LiH₂⁴⁺ as an isosceles triangle with an apex of 75°: a lower bound from the local energy, built term by term

An electron moves around these fixed nuclei, with positions (x, y, z) in bohr:
  1: charge 3 at (−0.027, 0, 0)
  2: charge 1 at (0.37, 0.304, 0)
  3: charge 1 at (0.37, −0.304, 0)
E is the ground-state energy. In atomic units, without the constant repulsion between the nuclei, H = −∇²/2 + V, where V is the sum over the nuclei of −(charge)/(distance from the nucleus). Write Δ for ∇².
A variational calculation with many Gaussians gives E ≈ −8.305 (computed). The task is to prove a lower bound without a basis set.

Terms that are alike share a coefficient, and are written as sums:
  Σ is over all the nuclei
  Σ_A is over nucleus 1
  Σ_B is over nuclei 2 and 3
  Σ_K is over the pairs (1, 2) and (1, 3), 0.50 apart
  Σ_L is over the pair (2, 3), 0.61 apart
  Σ_T is over the triple (1, 2, 3)
Inside a sum, a, b and d are the electron's distances from the first, second and third nucleus. So |∇a| = 1 and Δa = 2/a, and c = ∇a·∇b is the cosine of the angle between the directions to the two nuclei. Also r² = x² + y² + z².

The local energy of φ = exp(−S) is
  W = Hφ/φ = V + ΔS/2 − |∇S|²/2.
For any state ψ, integration by parts gives ⟨ψ|H − W|ψ⟩ = ∫|∇ψ − ψ∇φ/φ|²/2 ≥ 0, so E ≥ inf W (Barta's inequality). Here S must be finite inside the region. It may have cusps, but no kink across a surface, which would add a delta function to W. W is concave in the coefficients of S, so optimizing them is a convex problem with one constraint for each configuration, and only a few constraints are active. Adding a multiple of f to S changes W at the rate Δf/2 − ∇S·∇f. It can raise the best bound by at most its coefficient times the sum of these rates, weighted by the active constraints' Lagrange multipliers. Limits are for ε → 0⁺. Where W diverges, the constraint is that its leading coefficient is not negative, and the rates are those of that coefficient. The rates use the printed coefficients. Multipliers and optimized values are only computed. The multipliers add up to 1, apart from those where W diverges, and negligible ones are left out. “Proved” means that W ≥ the bound was verified for all configurations by interval arithmetic on boxes, with 1/r as a coordinate far away, and with each pole bounded through its coefficient. Proved bounds are rounded down, and the gaps and their percentages come from the bounds and E as printed.

Start with S = α Σ_A(a) + β Σ_B(a), a product of orbitals on all the nuclei. W's poles at the nuclei must not be negative, so α ≥ 3 and β ≥ 1. But far away all the ∇a are parallel, so |∇S|² tends to at least 25, and the best bound is only −25/2. S needs each cusp only near its own nucleus.

Each new term comes from a scan of simple ones, with additive constants sized from the variational calculation. Every candidate in turn is added, with all the coefficients roughly optimized, and one is picked by how close its bound comes to the computed E, with a penalty for a long formula. The other candidates shown are sampled afterwards, favouring those that gain, but leaving out any that beat it or nearly tie. Pairs of the candidates shown are tried too, though some may be skipped. A pair is kept only if it looks clearly better than those tried that include the term picked and have no tiny coefficient. The search also tries dropping a term that it added earlier, or changing any additive constant in it. These tries are reported only when they are adopted.

Round 1. About 170 candidates are tried for a term γf, including these:
  f = ln(Σ(exp(−1.5a))), for which, with m for the sum, ∇m = Σ((−1.5 exp(−1.5a))∇a), Δm = Σ((2.25 − 3/a) exp(−1.5a)) and Δf = Δm/m − |∇m|²/m².
  f = ln(5 Σ_A(exp(−3a)) + Σ_B(exp(−3a))).
  f = ln(5 Σ_A(exp(−1.5a)) + Σ_B(exp(−1.5a))).
  f = ln(2 Σ_A(exp(−6a)) + Σ_B(exp(−6a))).
  f = Σ_B(ln(1 + a)), Δf = Σ_B(2/(a(1 + a)) − 1/(1 + a)²).
  f = z²/√(0.2 + r²), Δf = −7z²/((0.2 + r²)√(0.2 + r²)) + 3r²z²/((0.2 + r²)²√(0.2 + r²)) + 2/√(0.2 + r²).
  f = (x³ − 3xy²)/(0.2 + r²)², Δf = −36x³/(0.2 + r²)³ + 108xy²/(0.2 + r²)³ + 24r²x³/(0.2 + r²)⁴ − 72r²xy²/(0.2 + r²)⁴.
With all the coefficients optimized again:
  f | best γ | bound
  ln(Σ(exp(−1.5a))) | −1.7 | −8.79
  ln(5 Σ_A(exp(−3a)) + Σ_B(exp(−3a))) | −0.68 | −8.61
  ln(5 Σ_A(exp(−1.5a)) + Σ_B(exp(−1.5a))) | −2.5 | −8.53
  ln(2 Σ_A(exp(−6a)) + Σ_B(exp(−6a))) | −0.20 | −8.97
  Σ_B(ln(1 + a)) | 2.2 | −11.26
  z²/√(0.2 + r²) | no gain (meaning under about 1% of what is left to gain)
  (x³ − 3xy²)/(0.2 + r²)² | no gain
Keep ln(5 Σ_A(exp(−1.5a)) + Σ_B(exp(−1.5a))), so that S = α Σ_A(a) + β Σ_B(a) + γ ln(5 Σ_A(exp(−1.5a)) + Σ_B(exp(−1.5a))).
With γ = −2.5, β = 0.04 and α = −0.06, E ≥ −8.54 is proved, which leaves a gap of 0.24 to the computed E.
At the optimum, the active constraints are:
  (1) (−0.01, 0, 0.28), 0.28 from nucleus 1: multiplier 0.87
  (2) (0.45, 0.4, 0), 0.12 from nucleus 2: multiplier 0.13

Round 2. About 160 candidates are tried for a term δf, including these:
  f = Σ_K(a/(1 + b)), Δf = Σ_K(2/(a(1 + b)) − 2a/(b(1 + b)²) − 2c/(1 + b)² + 2a/(1 + b)³).
  f = Σ_K((a − b)²/(a + b)²), Δf = Σ_K(4(a − b)/(a(a + b)²) − 4(a − b)/(b(a + b)²) + 4(1 − c)/(a + b)² − 4(a − b)²/(a(a + b)³) − 4(a − b)²/(b(a + b)³) + 12(1 + c)(a − b)²/(a + b)⁴).
  f = ln(0.5 Σ_A(exp(−2.5a)) + Σ_B(exp(−2.5a))).
  f = Σ_K(ln(a + b)), Δf = Σ_K(2/(a(a + b)) + 2/(b(a + b)) − 2(1 + c)/(a + b)²).
  f = Σ_L(ab/(1 + a + b)), Δf = Σ_L(2a/(b(1 + a + b)) + 2b/(a(1 + a + b)) + 2c/(1 + a + b) − 2a(2 + c)/(1 + a + b)² − 2b(2 + c)/(1 + a + b)² + 4ab(1 + c)/(1 + a + b)³).
  f = Σ_L(ln(0.2 + (a − b)²)), Δf = Σ_L(4(a − b)/(a(0.2 + (a − b)²)) − 4(a − b)/(b(0.2 + (a − b)²)) + 4(1 − c)/(0.2 + (a − b)²) + 8(a − b)²(c − 1)/(0.2 + (a − b)²)²).
With all the coefficients optimized again:
  f | rates at (1), (2) | weighted sum | best δ | bound
  Σ_K(a/(1 + b)) | 0.14, −5.2 | −0.55 | −0.24 | −8.441
  Σ_K((a − b)²/(a + b)²) | 5.1, −4.2 | 3.9 | 0.0055 | −8.509
  ln(0.5 Σ_A(exp(−2.5a)) + Σ_B(exp(−2.5a))) | 1.2, −6.5 | 0.20 | 0.11 | −8.508
  Σ_K(ln(a + b)) | −3.9, −4.1 | −3.9 | −0.039 | −8.386
  Σ_L(ab/(1 + a + b)) | −0.125, 1.55 | 0.093 | 0.16 | −8.520
  Σ_L(ln(0.2 + (a − b)²)) | 5.9, −13 | 3.4 | 0.0070 | −8.508
Keep Σ_K(ln(a + b)), so that S = α Σ_A(a) + β Σ_B(a) + γ ln(5 Σ_A(exp(−1.5a)) + Σ_B(exp(−1.5a))) + δ Σ_K(ln(a + b)).
With δ = −0.04, γ = −2.53, β = 0.085 and α = −0.018, E ≥ −8.39 is proved, which leaves a gap of 0.085.
At the optimum, the active constraints are:
  (1) (−0.07, 0, 0.34), 0.34 from nucleus 1: multiplier 0.56
  (2) (0.5, 0.49, 0), 0.23 from nucleus 2: multiplier 0.28
  (3) (0.1, 0, 0), 0.13 from nucleus 1: multiplier 0.16

Round 3. About 150 candidates are tried for a term ηf, including these:
  f = Σ_T(abd/(a + b + d)³).
  f = Σ_L((a − b)²/(a + b)²), Δf = Σ_L(4(a − b)/(a(a + b)²) − 4(a − b)/(b(a + b)²) + 4(1 − c)/(a + b)² − 4(a − b)²/(a(a + b)³) − 4(a − b)²/(b(a + b)³) + 12(1 + c)(a − b)²/(a + b)⁴).
  f = Σ_K(ln(a² + b²)), Δf = Σ_K(12/(a² + b²) − 4a²/(a² + b²)² − 4b²/(a² + b²)² − 8abc/(a² + b²)²).
  f = Σ_L(ln(a² + b²)), Δf = Σ_L(12/(a² + b²) − 4a²/(a² + b²)² − 4b²/(a² + b²)² − 8abc/(a² + b²)²).
  f = x/(0.05 + r²)², Δf = 24r²x/(0.05 + r²)⁴ − 20x/(0.05 + r²)³.
  f = ln(0.7 Σ_A(exp(−1.5a)) + Σ_B(exp(−1.5a))).
  f = ln(30 Σ_A(exp(−6a)) + Σ_B(exp(−6a))).
With all the coefficients optimized again:
  f | rates at (1), (2), (3) | weighted sum | best η | bound
  Σ_T(abd/(a + b + d)³) | −0.089, −0.047, −0.015 | −0.065 | −0.056 | −8.384
  Σ_L((a − b)²/(a + b)²) | 0.57, 1.4, 3.4 | 1.3 | 0.0017 | −8.384
  Σ_K(ln(a² + b²)) | −9.78, −14.1, 59.7 | 0.13 | no gain
  Σ_L(ln(a² + b²)) | −4.17, −5.46, 20.3 | −0.62 | −0.0030 | −8.385
  x/(0.05 + r²)² | −14, 28, −3900 | −620 | −0.000076 | −8.364
  ln(0.7 Σ_A(exp(−1.5a)) + Σ_B(exp(−1.5a))) | 1.46, 0.833, −5.69 | 0.14 | 0.22 | −8.377
  ln(30 Σ_A(exp(−6a)) + Σ_B(exp(−6a))) | 3.4, 7.1, −33 | −1.4 | −0.028 | −8.350
Keep ln(30 Σ_A(exp(−6a)) + Σ_B(exp(−6a))), so that S = α Σ_A(a) + β Σ_B(a) + γ ln(5 Σ_A(exp(−1.5a)) + Σ_B(exp(−1.5a))) + δ Σ_K(ln(a + b)) + η ln(30 Σ_A(exp(−6a)) + Σ_B(exp(−6a))).
With η = −0.028, δ = −0.04, γ = −2.34, β = 0.106 and α = 0.042, E ≥ −8.352 is proved, which leaves a gap of 0.047.
At the optimum, the active constraints are:
  (1) (0.33, 0.44, 0.24), 0.28 from nucleus 2: multiplier 0.39
  (2) (0.26, 0, 0.39), 0.48 from nucleus 1: multiplier 0.29
  (3) (−0.2, 0, 0.24), 0.30 from nucleus 1: multiplier 0.21
  (4) (0.06, 0, 0), 0.087 from nucleus 1: multiplier 0.11

Round 4. About 150 candidates are tried for a term ζf, including these:
  f = Σ_T(abd/(a + b + d)²).
  f = ln(Σ(a)), for which, with m for the sum, ∇m = Σ((1)∇a), Δm = Σ(2/a) and Δf = Δm/m − |∇m|²/m².
  f = ln(Σ(1/(1 + a))), for which, with m for the sum, ∇m = Σ((−1/(1 + a)²)∇a), Δm = Σ(2/(1 + a)³ − 2/(a(1 + a)²)) and Δf = Δm/m − |∇m|²/m².
  f = Σ_K(1/(a + b)), Δf = Σ_K(−2/(a(a + b)²) − 2/(b(a + b)²) + 4(1 + c)/(a + b)³).
  f = 1/Σ(1/(0.2 + a)), for which, with m for the sum, ∇m = Σ((−1/(0.2 + a)²)∇a), Δm = Σ(2/(0.2 + a)³ − 2/(a(0.2 + a)²)) and Δf = 2|∇m|²/m³ − Δm/m².
  f = Σ_B(ln(0.05 + a²)), Δf = Σ_B(6/(0.05 + a²) − 4a²/(0.05 + a²)²).
  f = ln(Σ(exp(−3a))), for which, with m for the sum, ∇m = Σ((−3 exp(−3a))∇a), Δm = Σ((9 − 6/a) exp(−3a)) and Δf = Δm/m − |∇m|²/m².
With all the coefficients optimized again:
  f | rates at (1), (2), (3), (4) | weighted sum | best ζ | bound
  Σ_T(abd/(a + b + d)²) | −0.0461, −0.178, −0.154, 1.04 | 0.012 | no gain
  ln(Σ(a)) | −2.8, −2.1, −3.2, 18 | −0.39 | −0.0036 | −8.349
  ln(Σ(1/(1 + a))) | 0.60, 0.59, 0.86, −4.4 | 0.10 | 0.14 | −8.345
  Σ_K(1/(a + b)) | 8.5, 8.5, 11, −89 | −1.7 | −0.012 | −8.336
  1/Σ(1/(0.2 + a)) | −0.178, −0.325, −0.375, 2.08 | −0.014 | no gain
  Σ_B(ln(0.05 + a²)) | −3.1, −4.7, −11, 24 | −2.2 | −0.0018 | −8.348
  ln(Σ(exp(−3a))) | 0.979, 3.00, 2.69, −16.9 | −0.042 | no gain
Keep Σ_K(1/(a + b)), so that S = α Σ_A(a) + β Σ_B(a) + γ ln(5 Σ_A(exp(−1.5a)) + Σ_B(exp(−1.5a))) + δ Σ_K(ln(a + b)) + η ln(30 Σ_A(exp(−6a)) + Σ_B(exp(−6a))) + ζ Σ_K(1/(a + b)).
With ζ = −0.012, η = −0.034, δ = −0.072, γ = −2.34, β = 0.131 and α = 0.042, E ≥ −8.338 is proved, which leaves a gap of 0.033.
At the optimum, the active constraints are:
  (1) (0.25, 0.62, 0), 0.34 from nucleus 2: multiplier 0.52
  (2) (0.17, 0, 0.07), 0.21 from nucleus 1: multiplier 0.27
  (3) (−0.221, 0, 0), 0.19 from nucleus 1: multiplier 0.21

Round 5. About 150 candidates are tried for a term κf, including these:
  f = x²/(0.05 + r²)², Δf = 2/(0.05 + r²)² − 28x²/(0.05 + r²)³ + 24r²x²/(0.05 + r²)⁴.
  f = y²/(0.05 + r²), Δf = 2/(0.05 + r²) − 14y²/(0.05 + r²)² + 8r²y²/(0.05 + r²)³.
  f = Σ_L(ln(a + b)), Δf = Σ_L(2/(a(a + b)) + 2/(b(a + b)) − 2(1 + c)/(a + b)²).
  f = Σ_B(ln(0.1 + a)), Δf = Σ_B(2/(a(0.1 + a)) − 1/(0.1 + a)²).
  f = Σ_L((a − b)²/(a + b)²).
  f = ln(Σ(1/(1 + a))).
With all the coefficients optimized again:
  f | rates at (1), (2), (3) | weighted sum | best κ | bound
  x²/(0.05 + r²)² | 5.9, −320, −310 | −150 | −0.000016 | −8.335
  y²/(0.05 + r²) | −4.8, 12, 10 | 2.8 | 0.00074 | −8.334
  Σ_L(ln(a + b)) | −3.2, 8.6, −3.5 | −0.077 | no gain
  Σ_B(ln(0.1 + a)) | −5.6, 11, −6.3 | −1.3 | −0.0044 | −8.332
  Σ_L((a − b)²/(a + b)²) | 0.85, 4.9, 0.47 | 1.9 | 0.0048 | −8.330
  ln(Σ(1/(1 + a))) | 0.994, −1.85, 0.395 | 0.10 | 0.16 | −8.328
Keep ln(Σ(1/(1 + a))), so that S = α Σ_A(a) + β Σ_B(a) + γ ln(5 Σ_A(exp(−1.5a)) + Σ_B(exp(−1.5a))) + δ Σ_K(ln(a + b)) + η ln(30 Σ_A(exp(−6a)) + Σ_B(exp(−6a))) + ζ Σ_K(1/(a + b)) + κ ln(Σ(1/(1 + a))).
With κ = 0.16, ζ = −0.009, η = −0.026, δ = −0.0583, γ = −2.463, β = 0.131 and α = −0.0316, E ≥ −8.329 is proved, which leaves a gap of 0.024.
At the optimum, the active constraints are:
  (1) (0.25, 0.55, 0), 0.27 from nucleus 2: multiplier 0.38
  (2) (−0.05, 0, 0.4), 0.40 from nucleus 1: multiplier 0.37
  (3) (0.18, 0, 0.09), 0.23 from nucleus 1: multiplier 0.21
  (4) (−0.07, 0, 0), 0.043 from nucleus 1: multiplier 0.03
  (5) (−1/ε, 0.1/ε, 0), far away: multiplier 0.01

Round 6. About 140 candidates are tried for a term νf, including these:
  f = Σ_A(√(0.05 + a²)), Δf = Σ_A(3/√(0.05 + a²) − a²/((0.05 + a²)√(0.05 + a²))).
  f = Σ_L(ln(0.05 + (a − b)²)), Δf = Σ_L(4(a − b)/(a(0.05 + (a − b)²)) − 4(a − b)/(b(0.05 + (a − b)²)) + 4(1 − c)/(0.05 + (a − b)²) + 8(a − b)²(c − 1)/(0.05 + (a − b)²)²).
  f = Σ_K(1/(0.05 + ab)), Δf = Σ_K(−2a/(b(0.05 + ab)²) − 2b/(a(0.05 + ab)²) − 2c/(0.05 + ab)² + 2a²/(0.05 + ab)³ + 2b²/(0.05 + ab)³ + 4abc/(0.05 + ab)³).
  f = (x³ − 3xy²)/(0.5 + r²)³, Δf = −54x³/(0.5 + r²)⁴ + 162xy²/(0.5 + r²)⁴ + 48r²x³/(0.5 + r²)⁵ − 144r²xy²/(0.5 + r²)⁵.
  f = ln(0.7 Σ_A(exp(−2.5a)) + Σ_B(exp(−2.5a))).
With all the coefficients optimized again:
  f | rates at (1), (2), (3), (4), (5) | weighted sum | best ν | bound
  Σ_A(√(0.05 + a²)) | −1.5, −0.59, 2.2, 5.8, −4.1 | −0.19 | −0.0030 | −8.3273
  Σ_L(ln(0.05 + (a − b)²)) | −9.1, 17, 54, 26, 0 | 15 | 0.00046 | −8.3236
  Σ_K(1/(0.05 + ab)) | 65, 69, −25, −2600, 0 | −33 | no gain
  (x³ − 3xy²)/(0.5 + r²)³ | 6.8, 0.027, −2.8, 0.54, 0 | 2.0 | 0.0013 | −8.3255
  ln(0.7 Σ_A(exp(−2.5a)) + Σ_B(exp(−2.5a))) | 0.63, 3.3, −4.6, −25, 10 | −0.16 | −0.022 | −8.3252
Keep Σ_L(ln(0.05 + (a − b)²)), so that S = α Σ_A(a) + β Σ_B(a) + γ ln(5 Σ_A(exp(−1.5a)) + Σ_B(exp(−1.5a))) + δ Σ_K(ln(a + b)) + η ln(30 Σ_A(exp(−6a)) + Σ_B(exp(−6a))) + ζ Σ_K(1/(a + b)) + κ ln(Σ(1/(1 + a))) + ν Σ_L(ln(0.05 + (a − b)²)).
With ν = 0.0005, κ = 0.15, ζ = −0.0094, η = −0.024, δ = −0.06, γ = −2.48, β = 0.1284 and α = −0.042, E ≥ −8.3241 is proved, which leaves a gap of 0.019.
At the optimum, the active constraints are:
  (1) (0.25, 0.58, 0), 0.30 from nucleus 2: multiplier 0.42
  (2) (0.136, 0.084, 0.148), 0.24 from nucleus 1: multiplier 0.29
  (3) (−0.04, 0.15, 0.38), 0.41 from nucleus 1: multiplier 0.26
  (4) (−0.06, 0, 0), 0.033 from nucleus 1: multiplier 0.02
  (5) (0.5/ε, 0.8/ε, 0.1/ε), far away: multiplier 0.01
  (6) (ε − 0.027, 0, 0), on nucleus 1: εW → α − 1.26γ + 4δ − 5.98η − 8ζ − 0.429κ − 3 (to three digits), multiplier 0.2

Round 7. About 130 candidates are tried for a term τf, including these:
  f = ln(0.7 Σ_A(exp(−3a)) + Σ_B(exp(−3a))).
  f = ln(0.2 + r²), Δf = 6/(0.2 + r²) − 4r²/(0.2 + r²)².
  f = (x³ − 3xy²)/(0.5 + r²)², Δf = −36x³/(0.5 + r²)³ + 108xy²/(0.5 + r²)³ + 24r²x³/(0.5 + r²)⁴ − 72r²xy²/(0.5 + r²)⁴.
  f = Σ_B(a²/(1 + a)), Δf = Σ_B(6/(1 + a) − 6a/(1 + a)² + 2a²/(1 + a)³).
One more from the sample is left out, because its weighted sum of rates is unreliable.
With all the coefficients optimized again:
  f | rates at (1), (2), (3), (4), (5), (6) | weighted sum | best τ | bound
  ln(0.7 Σ_A(exp(−3a)) + Σ_B(exp(−3a))) | 1.4, −3.3, 4.0, −47, 12, −1.8 | −0.51 | −0.022 | −8.3194
  ln(0.2 + r²) | −4.5, 5.9, −2.1, 12, 0, 0 | −0.49 | −0.0013 | −8.3232
  (x³ − 3xy²)/(0.5 + r²)² | 5.7, 0.11, −0.27, 0.18, 0, 0 | 2.4 | 0.0013 | −8.3212
  Σ_B(a²/(1 + a)) | −0.86, 3.0, −0.84, −0.56, −8.2, 0 | 0.20 | 0.0086 | −8.3226
Keep ln(0.7 Σ_A(exp(−3a)) + Σ_B(exp(−3a))), so that S = α Σ_A(a) + β Σ_B(a) + γ ln(5 Σ_A(exp(−1.5a)) + Σ_B(exp(−1.5a))) + δ Σ_K(ln(a + b)) + η ln(30 Σ_A(exp(−6a)) + Σ_B(exp(−6a))) + ζ Σ_K(1/(a + b)) + κ ln(Σ(1/(1 + a))) + ν Σ_L(ln(0.05 + (a − b)²)) + τ ln(0.7 Σ_A(exp(−3a)) + Σ_B(exp(−3a))).
With τ = −0.02, ν = 0.0006, κ = 0.15, ζ = −0.0095, η = −0.023, δ = −0.0606, γ = −2.33, β = 0.134 and α = 0.118, E ≥ −8.32 is proved, which leaves a gap of 0.015.

In all, S = 0.118 Σ_A(a) + 0.134 Σ_B(a) − 2.33 ln(5 Σ_A(exp(−1.5a)) + Σ_B(exp(−1.5a))) − 0.0606 Σ_K(ln(a + b)) − 0.023 ln(30 Σ_A(exp(−6a)) + Σ_B(exp(−6a))) − 0.0095 Σ_K(1/(a + b)) + 0.15 ln(Σ(1/(1 + a))) + 0.0006 Σ_L(ln(0.05 + (a − b)²)) − 0.02 ln(0.7 Σ_A(exp(−3a)) + Σ_B(exp(−3a)))
gives E ≥ −8.32. The gap is 0.18% of the binding energy, −E.